Ground-state conditions that use the Hamiltonian: 8 electrons in 6 orbitals of disulfane with its S2–H4 bond stretched to 1.50 Å

Disulfane (H₂S₂, SMILES SS, with its heavy atoms numbered from the left), with its S2–H4 bond stretched from 1.34 to 1.50 Å. Bond lengths in Å: S1–S2 2.04. We keep 8 electrons in 6 localized RHF/def2-SVP orbitals, and freeze the other 26. Filled in the mean field: 1 = σ(S1–S2), 2 = σ(S2–H4), 3 = p(S1), 4 = p(S2). Empty: 5 = σ*(S2–H4), 6 = σ*(S1–S2).

H = Σ h_pq E_pq + ½ Σ (pq|rs)(E_pq E_rs − δ_qr E_ps), where E_pq = a_p†a_q + b_p†b_q, and a and b annihilate up and down electrons. Our bounds are for this finite model, defined by these rounded integrals, with h_pq = h_qp, (pq|rs) = (qp|rs) = (rs|pq) and all others zero. Repulsion integrals under 6 were replaced by their mean field. All energies are in millihartree.
h11 = −3379, h22 = −3049, h33 = −2503, h44 = −2807, h55 = −2412, h66 = −2589, h12 = −126, h13 = 33, h15 = −44, h16 = 134, h23 = 79, h24 = 2, h25 = −251, h26 = 73, h34 = 6, h35 = 36, h56 = 53
(11|11) = 559, (11|22) = 328, (11|33) = 377, (11|44) = 377, (11|55) = 322, (11|66) = 447, (22|22) = 585, (22|33) = 218, (22|44) = 381, (22|55) = 516, (22|66) = 312, (33|33) = 469, (33|44) = 234, (33|55) = 217, (33|66) = 352, (44|44) = 471, (44|55) = 368, (44|66) = 352, (55|55) = 507, (55|66) = 307, (66|66) = 411
(12|12) = 12, (13|13) = 24, (14|14) = 24, (15|15) = 11, (16|16) = 104, (24|24) = 24, (25|25) = 133, (26|26) = 13, (35|35) = 6, (36|36) = 18, (45|45) = 18, (46|46) = 18, (56|56) = 13
(11|12) = 16, (11|15) = 7, (11|23) = −16, (11|25) = 62, (11|26) = −21, (11|56) = −10, (22|12) = 13, (22|13) = −17, (22|15) = 22, (22|16) = −72, (22|23) = 10, (22|25) = −36, (22|26) = −8, (22|35) = −26, (22|56) = −9, (33|16) = 83, (33|23) = −6, (33|25) = 19, (33|26) = −14, (33|35) = 25, (33|56) = −7, (44|12) = 10, (44|16) = −84, (44|23) = −7, (44|25) = 76, (44|35) = −14, (55|12) = 6, (55|13) = −9, (55|15) = 15, (55|16) = −69, (55|23) = 9, (55|25) = −52, (55|35) = −27, (66|12) = 8, (66|23) = −9, (66|25) = 59, (66|26) = −11
(12|13) = −8, (12|15) = 10, (12|16) = −6, (12|25) = 7, (12|26) = −11, (12|56) = −10, (13|15) = −7, (13|36) = 17, (13|56) = 7, (14|24) = 7, (14|46) = −17, (15|26) = −9, (15|56) = −11, (16|25) = −27, (16|35) = 16, (23|25) = −12, (24|45) = 18, (25|35) = 8, (26|56) = 11

We want to raise a lower bound on the energy E of the lowest singlet by using that it is an eigenstate, and not just any state. The variational 2-RDM (two-electron reduced density matrix) lower bound, or bootstrap, is a semidefinite program. Its unknowns are the one- and two-body moments (expectation values), and it minimizes ⟨H⟩ under conditions that the true state meets. The moments that it finds, the minimizer, need not be those of any state. They can be taken real, and averaged over spin rotations. They obey the sum rules ⟨N⟩ = 8, ⟨E_pq N⟩ = 8⟨E_pq⟩ and ⟨S²⟩ = 0, with ⟨b_p†a_q S₊⟩ = 0 since S₊ = Σ a_p†b_p annihilates a singlet. The usual conditions are ⟨O†O⟩ ≥ 0 for every O that removes two electrons (the P condition), adds two (Q) or moves one (G), and each splits into a singlet and a triplet block by the spin of O. We first tried the removal, attachment and spin-flip conditions below on top of P, Q and G, with thresholds just under the exact ones, but together they closed under 1% of the gap. So, to give them more to do, we start with G alone. At each step we try further conditions, going on to larger ones, up to a limit, if none gains much. We shortlist them by their results, and from that list keep the cheapest that gains at least three quarters as much as the best.

For orbital 1, say, α1 = a1†a1, β1 = b1†b1, α1′ = 1 − α1, n1 = E11, m1 = 2 − n1, S1 is its spin, and z1, s1 and d1 project on zero, single and double occupation. A configuration lists the number of electrons in each orbital. The upper bound comes from a trial state, here the lowest singlet eigenvector, at −13928.604. Its main configurations, with their weights rounded down, are 222200 97.4%, 202220 1.3%, 022202 0.70%, 112211 0.10%, 121211 0.08%, 220202 0.05%. Numbers are computed in floating point unless they are called proved. Proved bounds are rounded outwards. Unproved energies and gains can be off by 1 in their last digit, as we round them so that they add up. Working uses the printed numbers, an expectation value given without working uses the unrounded moments, and a 0 may be a small number rounded.

If O takes the state into sectors whose energies are all at least E + Δ, then ⟨O†[H, O]⟩ ≥ Δ⟨O†O⟩. With O a combination of single annihilators (removal) or creators (attachment), this is a matrix condition on the two-body moments, as in the extended Koopmans theorem. For spin flips, O is a combination of the a_p†b_q, and we add the same inequality for O†, which cancels the three-body terms.

We need proved thresholds Δ. The trial state proves E ≤ −13928.604, and P, Q and G prove these bounds on the neighbouring sectors, all rounded outwards.
Removing an electron gives a doublet, at least −13566.530. So removal energies are at least −13566.530 − (−13928.604) ≥ 362.
Adding an electron gives a doublet, at least −13742.907. So attachment energies are at least −13742.907 − (−13928.604) ≥ 185.
Flipping a spin gives a triplet, at least −13778.084. So spin-flip energies are at least −13778.084 − (−13928.604) ≥ 150.

Step 1. G alone gives −13942.165, which leaves a gap of 13.561. We show a few of the moments, rounded, in units of 10⁻³. We mostly pick ones that differ a lot from the trial state's, or that a test below depends on.
moment | meaning | trial state | minimizer
m4 | holes in p(S2) | 2 | 32
z4 | p(S2) empty | 1 | −5
m1m4 | holes in σ(S1–S2) times holes in p(S2) | 0 | 24
n5n6 | electrons in σ*(S2–H4) times electrons in σ*(S1–S2) | 3 | 85
S3·S4 | spin correlation of p(S1) and p(S2) | 0 | −33
E41² | a pair from σ(S1–S2) to p(S2) | 4 | −10
E61² | a pair from σ(S1–S2) to σ*(S1–S2) | −169 | −235
Against the trial state, the minimizer changes the terms of H that move no electrons by +13.67. Among the others, it saves most on moving a pair from σ(S1–S2) to σ*(S1–S2) (−6.89), then a pair from σ(S2–H4) to σ*(S2–H4) (−5.36), then a pair from p(S2) to σ*(S2–H4) (−3.17).
With K = n5 + n6 electrons excited, ⟨K(K − 1)⟩/⟨K⟩ would be 1 for double excitations alone. It is 1.02 in the trial state and 2.53 in the minimizer, whose excitations come in larger bunches.

The largest Δ at which each condition holds in the trial state is 390 for removal, 194 for attachment and 224 for spin flips, and in the minimizer 394, 201 and 4. That leaves out the eigenvectors of the right-hand side's matrix with eigenvalues under 0.0001.

At each step we search separately for broken removal, attachment and spin-flip inequalities, and reserve up to two numbered tests for them in this step, and up to one in each later step, even if other kinds of test promise more. To find the other numbered tests, we scan thousands of simple inequalities at the minimizer, and pick a few that it breaks, favouring short ones with a large estimated gain.

(1) This tests the energy of flipping a spin in p(S2), with O = a4†b4. We write out the commutator's largest terms, with the moments as plain numbers, and add the others last.
⟨[O†, [H, O]]⟩ = ⟨64 S2·S4 + (136/3) E64E41 + 64 S1·S4 − (56/3) E24E41 + (28/3) E21m4 + 48 S4·S6 + 24 E52m4 + …⟩ = 64(0.0028) + (136/3)(0.0013) + 64(−0.0004) − (56/3)(0.0011) + (28/3)(0.0016) + 48(−0.0003) + 24(0.0004) + 0.02 ≈ 0.22
⟨O†O + OO†⟩ = ⟨m4 − 2 z4⟩ = 0.0413
With Δ = 150, ⟨[O†, [H, O]]⟩ − Δ⟨O†O + OO†⟩ = 0.22 − 150(0.0413) = −5.975, which is impossible. The trial state gives 0.

(2) An orbital that is empty or doubly occupied acts as a spin ½ (Anderson's pseudospin), which adding a pair flips. W = ¼[(n1 − 1)(n4 − 1) − (E14² + E41²)] is a product of the pseudospins of σ(S1–S2) and p(S2). It is ¼ or −¾ if neither is singly occupied, and otherwise 0. So W ≤ ¼(1 − s4).
⟨¼(1 − s4) − W⟩ = ⟨¼ m1 + ½ z4 − ¼ m1m4 + ½ E41²⟩ = ¼(17) + ½(−5) − ¼(24) + ½(−10) = −9.25, which is impossible. The trial state gives 6.6. Mixing in 9.25/15.85 ≈ 58% of the trial state would repair it, so alone it can close at most that much of the gap.

Erdahl's T2 condition is ⟨O†O + OO†⟩ ≥ 0 for any sum O of products of a creator followed by two annihilators. The three-body terms cancel. Three sets in braces give the orbitals for each of O's three factors. We can ask that a few orbitals have a positive reduced density matrix, with only the electron numbers and spins that the other orbitals can complete. Its higher moments are new unknowns, shared with any other condition on those orbitals.
A condition's cost is its number of Lagrange multipliers: one for an equation or inequality, and r(r + 1)/2 for each spin block with r rows, which makes 2034 for P, Q and G. Its least eigenvalue is that of its matrix at the current minimizer, in the moments' units, with a row for each distinct product of operators. Its gain is the rise in the bound when we add it and solve again. A density matrix has a row for each allowed state. Higher moments are chosen to make the least eigenvalue as large as possible, even where kept conditions share them.
To search for good orbitals for a type of condition, we estimate the gains of many choices, solve with up to three of the most promising, and list the best. Other candidates may just take the orbitals of a numbered test. In all we solve with 15 conditions, and list 12.
condition | cost | least eigenvalue | gain
(2) alone | 1 | – | 0.350
(1) alone | 1 | – | 3.043
density matrix of {1,6} | 15 | −1.7 | 3.994
density matrix of {1,4} | 15 | −4.4 | 0.873
attachment energies ≥ 185 | 21 | – | 0.000
removal energies ≥ 362 | 21 | – | 0.000
T2 on {1,2,3}†{4,6}{4,6} | 84 | −19 | 1.761
triplet Q | 120 | −7.8 | 4.749
triplet P | 120 | 6.0 | 0.000
singlet P | 231 | −56 | 4.085
singlet Q | 231 | −85 | 11.202
spin-flip energies ≥ 150 | 666 | – | 4.446
We keep singlet Q, and the gap falls to 2.359.

Step 2. The unit is now 10⁻⁴.
moment | meaning | trial state | minimizer
m2n6 | holes in σ(S2–H4) times electrons in σ*(S1–S2) | 21 | 137
n5n6 | electrons in σ*(S2–H4) times electrons in σ*(S1–S2) | 25 | 170
S1·S6 | spin correlation of σ(S1–S2) and σ*(S1–S2) | −10 | −18
E21E65 | electrons from σ(S1–S2) to σ(S2–H4) and from σ*(S2–H4) to σ*(S1–S2) | 116 | 177
E61E53 | electrons from σ(S1–S2) to σ*(S1–S2) and from p(S1) to σ*(S2–H4) | −559 | −839
⟨K(K − 1)⟩/⟨K⟩ is 1.47, against 1.02 in the trial state.

(3) This tests the amplitude for moving two electrons from σ(S1–S2) and σ*(S2–H4) to σ(S2–H4) and σ*(S1–S2) with the T2 operators u = b1†a1a6 and v = b2†a1a5, writing (u,v) for ⟨u†v + vu†⟩.
(u,u) = ⟨α1β1′α6 + α1′β1α6′⟩ = ⟨α1′ − α1′β1′ − α1′α6 + β1′α6⟩ = 84 − 77 − 94 + 82 = −5, which is already impossible
(v,v) = ⟨α1β2′α5 + α1′β2α5′⟩ = ⟨α1′ − α1′β2′ − α1′α5 + β2′α5⟩ = 84 − 19 − 18 + 151 = 198
(u,v) = ⟨−a6†b2†b1a5⟩ = −41
For O = 6u + v, (O,O) = 36(−5) + 198 + 12(−41) = −474, which is impossible. The trial state gives 73.

(4) The spin of σ*(S1–S2) can couple to σ(S1–S2) only while that holds one electron, and S1·S6 is −¾ in a singlet and ¼ in a triplet. So S1·S6 ≥ −¾ s1.
⟨¾ s1 + S1·S6⟩ = ¾(15) + (−18) = −6.75, which is impossible. The trial state gives 5.5.

The stability condition is ⟨[O†, [H, O]]⟩ ≥ 0 for every combination O of the E_pq, which keeps N and S and so can't lower the energy.
We solve with 15 conditions, and list 12.
condition | cost | least eigenvalue | gain
(3) with any coefficients | 3 | −12 | 0.398
density matrix of {1,6} | 15 | −2.4 | 0.336
removal energies ≥ 362 | 21 | – | 0.000
attachment energies ≥ 185 | 21 | – | 0.000
(4) for every choice of orbitals | 30 | – | 0.116
density matrix of {1,2,6} | 91 | −1.9 | 0.703
triplet Q | 120 | −14 | 0.807
triplet P | 120 | 6.2 | 0.000
T2 on {1,6}†{1,6}{2,5} | 172 | −20 | 0.446
singlet P | 231 | −58 | 0.305
stability condition | 666 | – | 0.000
spin-flip energies ≥ 150 | 666 | – | 0.002
The last addition has cut the gain of spin-flip energies ≥ 150 from 4.446 to 0.002. We keep the density matrix of {1,2,6}, and the gap falls to 1.656.

Step 3.
moment | meaning | trial state | minimizer
z2 | σ(S2–H4) empty | 138 | 145
m2n6 | holes in σ(S2–H4) times electrons in σ*(S1–S2) | 21 | 109
n5n6 | electrons in σ*(S2–H4) times electrons in σ*(S1–S2) | 25 | 135
E21E65 | electrons from σ(S1–S2) to σ(S2–H4) and from σ*(S2–H4) to σ*(S1–S2) | 116 | 166
E51E62 | electrons from σ(S1–S2) to σ*(S2–H4) and from σ(S2–H4) to σ*(S1–S2) | 75 | 250
⟨K(K − 1)⟩/⟨K⟩ is 1.38, against 1.02 in the trial state.

(5) This tests the amplitude for moving two electrons from σ(S1–S2) and σ*(S2–H4) to σ(S2–H4) and σ*(S1–S2) with the T2 operators u = b1†a1a6, v = b2†a2a6 and w = b2†a1a5.
(u,u) = ⟨α1β1′α6 + α1′β1α6′⟩ = ⟨α1′ − α1′β1′ − α1′α6 + β1′α6⟩ = 90 − 77 − 89 + 78 = 2
(v,v) = ⟨α2β2′α6 + α2′β2α6′⟩ = ⟨α2′ − α2′β2′ − α2′α6 + β2′α6⟩ = 150 − 145 − 27 + 27 = 5
(w,w) = ⟨α1β2′α5 + α1′β2α5′⟩ = ⟨α1′ − α1′β2′ − α1′α5 + β2′α5⟩ = 90 − 17 − 16 + 148 = 205
(u,v) = ⟨−a1†b2†b1a2⟩ = −3
(u,w) = ⟨−a6†b2†b1a5⟩ = −37
(v,w) = ⟨a2†a6†a5a1⟩ = 46
For O = 3u − 3v + w, (O,O) = 9(2) + 9(5) + 205 − 18(−3) + 6(−37) − 6(46) = −176, which is impossible. The trial state gives 89.

We solve with 12 conditions, and list 9.
condition | cost | least eigenvalue | gain
density matrix of {2,3} | 15 | −1.1 | 0.027
attachment energies ≥ 185 | 21 | – | 0.000
removal energies ≥ 362 | 21 | – | 0.000
triplet Q | 120 | −7.7 | 0.381
triplet P | 120 | 6.8 | 0.000
T2 on {1,2,6}†{2}{2,5,6} | 141 | −25 | 0.175
T2 on {1,2}†{1,2}{5,6} | 172 | −11 | 0.179
singlet P | 231 | −46 | 0.153
spin-flip energies ≥ 150 | 666 | – | 0.006
We keep triplet Q, and the gap falls to 1.275.

Step 4.
moment | meaning | trial state | minimizer
m2n5 | holes in σ(S2–H4) times electrons in σ*(S2–H4) | 574 | 595
m2n6 | holes in σ(S2–H4) times electrons in σ*(S1–S2) | 21 | 89
n5n6 | electrons in σ*(S2–H4) times electrons in σ*(S1–S2) | 25 | 127
E21E65 | electrons from σ(S1–S2) to σ(S2–H4) and from σ*(S2–H4) to σ*(S1–S2) | 116 | 163
E51E62 | electrons from σ(S1–S2) to σ*(S2–H4) and from σ(S2–H4) to σ*(S1–S2) | 75 | 281
Against the trial state, the minimizer changes the terms of H that move no electrons by +1.70. Among the others, it saves most on moving two electrons from σ(S1–S2) and σ(S2–H4) to σ*(S2–H4) and σ*(S1–S2) (−0.44), then a pair from σ(S2–H4) to σ*(S2–H4) (−0.36), then two electrons from σ(S1–S2) and p(S1) to σ*(S2–H4) and σ*(S1–S2) (−0.35).
⟨K(K − 1)⟩/⟨K⟩ is 1.32, against 1.02 in the trial state.

(6) X = n5 − m2, the electrons in σ(S2–H4) and σ*(S2–H4) less 2, takes integer values, so X² ≥ X.
⟨X⟩ = ⟨n5 − m2⟩ = 334 − 301 = 33
⟨X²⟩ = ⟨m2 + n5 + 2 z2 + 2 d5 − 2 m2n5⟩ = 301 + 334 + 2(145) + 2(145) − 2(595) = 25
⟨½X(X − 1)⟩ = ½(25) − ½(33) = −4, which is impossible. The trial state gives 6.3.

(7) This tests the amplitude for moving two electrons from σ(S1–S2) and σ*(S2–H4) to σ(S2–H4) and σ*(S1–S2) with the T2 operators u = b1†a1a6, v = b1†a2a5 and w = b2†a1a5.
(u,u) = ⟨α1β1′α6 + α1′β1α6′⟩ = ⟨α1′ − α1′β1′ − α1′α6 + β1′α6⟩ = 88 − 77 − 87 + 79 = 3
(v,v) = ⟨β1′α2α5 + β1α2′α5′⟩ = ⟨α2′ − β1′α2′ + β1′α5 − α2′α5⟩ = 151 − 16 + 18 − 150 = 3
(w,w) = ⟨α1β2′α5 + α1′β2α5′⟩ = ⟨α1′ − α1′β2′ − α1′α5 + β2′α5⟩ = 88 − 16 − 19 + 148 = 201
(u,v) = ⟨a1†a6†a5a2⟩ = 0
(u,w) = ⟨−a6†b2†b1a5⟩ = −38
(v,w) = ⟨−a2†b2†b1a1⟩ = −25
For O = 5u + 3v + w, (O,O) = 25(3) + 9(3) + 201 + 30(0) + 10(−38) + 6(−25) = −227, which is impossible. The trial state gives 72.

T1 is like T2, but for products of three annihilators.
We solve with 20 conditions, and list 12. From a long list like this one we also drop some at random, but never the best of all.
condition | cost | least eigenvalue | gain
(7) with any coefficients | 6 | −6.2 | 0.198
(6) for every choice of orbitals | 15 | – | 0.022
density matrix of {2,3} | 15 | −0.91 | 0.015
density matrix of {2,5} | 15 | −0.64 | 0.022
removal energies ≥ 362 | 21 | – | 0.000
attachment energies ≥ 185 | 21 | – | 0.000
triplet P | 120 | 14 | 0.000
T2 on {1,2}†{1,2}{5,6} | 172 | −10 | 0.228
singlet P | 231 | −66 | 0.271
T1 on {2,6}{2,5,6}{1,3,5,6} | 328 | −22 | 0.188
T2 on {1,2,5,6}†{2}{3,5,6} | 378 | −17 | 0.365
spin-flip energies ≥ 150 | 666 | – | 0.000
The last addition has raised the gain of T2 on {1,2}†{1,2}{5,6} from 0.179 to 0.228. We keep T2 on {1,2,5,6}†{2}{3,5,6}, and the gap falls to 0.910.

Step 5.
moment | meaning | trial state | minimizer
m2n6 | holes in σ(S2–H4) times electrons in σ*(S1–S2) | 21 | 67
n5n6 | electrons in σ*(S2–H4) times electrons in σ*(S1–S2) | 25 | 93
E52² | a pair from σ(S2–H4) to σ*(S2–H4) | −2325 | −2348
E62² | a pair from σ(S2–H4) to σ*(S1–S2) | −158 | −294
E65² | a pair from σ*(S2–H4) to σ*(S1–S2) | 41 | −34
⟨K(K − 1)⟩/⟨K⟩ is 1.21, against 1.02 in the trial state.

(8) This tests the amplitude for moving a pair from σ(S2–H4) to σ*(S2–H4) with the T1 operators u = a4a5b5, v = a4a6b6, w = a1b1a4 and x = a2b2a4.
(u,u) = ⟨α4α5β5 + α4′α5′β5′⟩ = ⟨α4′ − α4′α5 − α4′β5 + α5β5⟩ = 147
(v,v) = ⟨α4α6β6 + α4′α6′β6′⟩ = ⟨α4′ − α4′α6 − α4′β6 + α6β6⟩ = 81
(w,w) = ⟨α1β1α4 + α1′β1′α4′⟩ = ⟨1 − α1′ − β1′ − α4′ + α1′β1′ + α1′α4′ + β1′α4′⟩ = 9888
(x,x) = ⟨α2β2α4 + α2′β2′α4′⟩ = ⟨1 − α2′ − β2′ − α4′ + α2′β2′ + α2′α4′ + β2′α4′⟩ = 9827
(u,v) = ⟨a6†b6†b5a5⟩ = −17
(u,w) = ⟨a5†b5†b1a1⟩ = −72
(u,x) = ⟨a5†b5†b2a2⟩ = −1174
(v,w) = ⟨a6†b6†b1a1⟩ = −853
(v,x) = ⟨a6†b6†b2a2⟩ = −147
(w,x) = ⟨a2†b2†b1a1⟩ = 22
For O = 9u + 9v + w + x, (O,O) = 81(147) + 81(81) + 9888 + 9827 + 162(−17) + 18(−72) + 18(−1174) + 18(−853) + 18(−147) + 2(22) = −4955, which is impossible. The trial state gives 3291. So alone it can close at most 4955/8246 ≈ 60% of the gap.

Braces limit O to some orbitals.
We solve with 21 conditions, and list 12.
condition | cost | least eigenvalue | gain
(8) alone | 1 | – | 0.044
removal energies ≥ 362 | 21 | – | 0.000
attachment energies ≥ 185 | 21 | – | 0.000
triplet P | 120 | 12 | 0.000
T1 on {4}{1,2,5,6}{1,2,5,6} | 157 | −42 | 0.095
singlet P | 231 | −60 | 0.198
density matrices of {1,5,6}, {2,3,5}, {2,4,5} and {2,5,6} | 364 | −2.2 | 0.297
T2 on {1,2,3}†{1,2}{5,6} | 378 | −5.1 | 0.060
density matrix of {1,2,5,6} | 507 | −3.0 | 0.612
spin-flip energies ≥ 150 | 666 | – | 0.000
T1 on {1,2,4,5,6} | 875 | −42 | 0.226
T2 on {1,2,6}†{1,2,5}{2,5,6} | 1074 | −6.7 | 0.156
We keep the density matrix of {1,2,5,6}, and the gap falls to 0.298.

How much does the threshold matter? The least spin-flip energy, from the sectors' lowest eigenvalues, is 222.1. We impose the spin-flip condition with several thresholds, valid or not.
Δ | bound at the start | with our other additions
100 | −13938.078 | −13928.902
150 | −13937.719 | −13928.902
228 | −13935.159 | −13928.400
253 | over 100 above the trial state | over 100 above the trial state
323 | over 100 above the trial state | over 100 above the trial state
From Δ = 228 on, a result lies above the trial state's −13928.604. So a threshold that is only guessed can give a false bound.

T2′ extends T2 by letting each of its two squares add its own single annihilators, on any of the same orbitals, to O.
Our five additions cost 1327. Leaving out each addition in turn would lose 2.414, 0.000, 0.217, 0.002 and 0.612. So the density matrix of {1,2,6} could now be dropped. For comparison, P, Q and G leave 1.127 alone, or 0.006 with all of T2′.

For the conditions that we kept, the Lagrange multipliers write H as a constant plus terms with nonnegative expectation values (a sum-of-squares certificate, too long to print). Rounding them and the trial state, checking in exact arithmetic and rounding the result outwards proves −13928.903 ≤ E ≤ −13928.604.
Evaluating the certificate in the trial state shows where the remaining gap is, rounded so as to add up: 0.086 in G, 0.078 in singlet Q, 0.001 in the density matrix of {1,2,6}, 0.017 in triplet Q, 0.007 in T2 on {1,2,5,6}†{2}{3,5,6} and 0.109 in the density matrix of {1,2,5,6}.